Magnetization steps of spins 1/2 on a triangulated polyhedron with 12 vertices

All 12 sites have spin s = 1/2. H = Σ J Sᵢ·Sⱼ over 30 bonds:
J = 1 on the path 1–2–…–12, 1–4, 1–5, 1–6, 2–4, 2–6, 3–6, 3–7, 4–7, 4–9, 5–9, 5–11, 5–12, 6–11, 7–9, 7–11, 8–10, 8–11, 9–12, 10–12
Bound the lowest energy E(S) of each total spin. With M the total Sᶻ, which M are provably the ground state's in H − hM?

Bounds on E(S) are rounded outwards (lower ones down, upper ones up), and the largest ε is rounded up. Gaps, steps and percentages come from the printed numbers.

The polarized state has E(6) = 30×0.25 = 7.5. A magnon Σ uᵢS⁻ᵢ lowers this by ε if εuᵢ = Σⱼ J sⱼ(uᵢ − uⱼ). Here Σⱼ J sⱼ is 2 on {1,2,3,8,10,12} and 3 on {4,5,6,7,9,11}, which leads to ε(ε − 2)(ε − 5/2)(ε − 3)(ε − 7/2)(ε² − 5ε + 11/2)(ε² − (13/2)ε + 19/2)(ε³ − (15/2)ε² + 16ε − 33/4) = 0. The largest ε is the top root of ε² − (13/2)ε + 19/2, just under 4.2808. Magnons are bosons whose hard cores and SᶻSᶻ repulsion (J > 0) only raise the energy, so E(6 − k) ≥ 7.5 − 4.2808k, and ε is the saturation field.

For S = 3, split H − 3M into solvable pieces and their symmetry images, whose minima add up to a lower bound. S(A) sums the spins on the sites A. M′ is a piece's own M:
  0.25 S(1,2,4)² − 0.75M′ is least at spin 1/2: 0.25×0.75 − 0.75×(1/2) = −0.1875 [8 images]
  0.25 S(1,4,5)² − 0.75M′ is least at spin 1/2: 0.25×0.75 − 0.75×(1/2) = −0.1875 [8 images]
  0.25 S(4,5,9)² is least at spin 1/2: 0.25×0.75 = 0.1875; likewise S(4,7,9)², S(5,6,11)² and S(6,7,11)²
Bonds in several pieces get their full J: 2×0.5 = 1 on 1–2, 1–4, 1–5, 2–4, 4–5, 4–9 (and bonds equivalent by symmetry). The pieces' fields total 4×0.75 = 3 on every site. Subtract the squares' s(s+1) terms, 11.25. The sum is −8×0.1875 − 8×0.1875 + 4×0.1875 − 11.25 = −13.5, so at M = S, E(S) ≥ −13.5 + 3S.

A moment bound minimizes ⟨H⟩ requiring only ⟨O†O⟩ ≥ 0 for spin polynomials O of a given degree (at degree 3, scalars and vectors on connected sites), and that S² acts as S(S+1) in the moments used. From degree 2 it also uses two facts about a sector's lowest state: ⟨[H, Sᵢ·Sⱼ×Sₖ]⟩ = 0, and ⟨[O, [H, O]]⟩ ≥ 0 for O = Σ c Sᵢ·Sⱼ. At S = 3 the sizes are 18 (<0.1 s), 274 (0.4 s) and 1748 (5 s) moments. Certified bounds on E(S), with the pieces retuned for each S:
S | multiplets | magnons ≥ | pieces ≥ | degree 1 ≥ | degree 2 ≥ | degree 3 ≥ | trial ≤
5 | 11 | 3.219 | 3.000 | −3.246 | 3.214 | 3.219 | 3.220
4 | 54 | −1.062 | −1.500 | −6.162 | −0.317 | −0.272 | −0.271
3 | 154 | −5.343 | −4.500 | −8.251 | −2.994 | −2.848 | −2.801
2 | 275 | −9.624 | −7.500 | −9.751 | −4.870 | −4.775 | −4.756
1 | 297 | −13.904 | −7.500 | −10.751 | −6.003 | −5.833 | −5.730
0 | 132 | −18.185 | −7.500 | −11.251 | −6.508 | −6.419 | −6.415

Relative to the spectrum's width, about 7.5 + 6.415 = 13.915, the worst gaps to the trial energies are 85% for magnons (at S = 0), 20% for pieces (at S = 2), 46% for degree 1 (at S = 5), 2.0% for degree 2 (at S = 1) and 0.74% for degree 3 (at S = 1).

M = S is lowest wherever its trial energy − hS is below the lower bound − hS′ of every other spin S′. That proves these steps below saturation:
  M = 0 between h = 0 and −5.833 + 6.415 = 0.582
  M = 1 between h = −5.73 + 6.419 = 0.689 and −4.775 + 5.73 = 0.955
  M = 2 between h = −4.756 + 5.833 = 1.077 and −2.848 + 4.756 = 1.908
  M = 3 between h = −2.801 + 4.775 = 1.974 and −0.272 + 2.801 = 2.529
  M = 4 between h = −0.271 + 2.848 = 2.577 and 3.219 + 0.271 = 3.49
  M = 5 between h = 3.22 + 0.272 = 3.492 and 7.5 − 3.22 = 4.28
The widest of these, at 2/3 of the full M, spans 21% of the saturation field.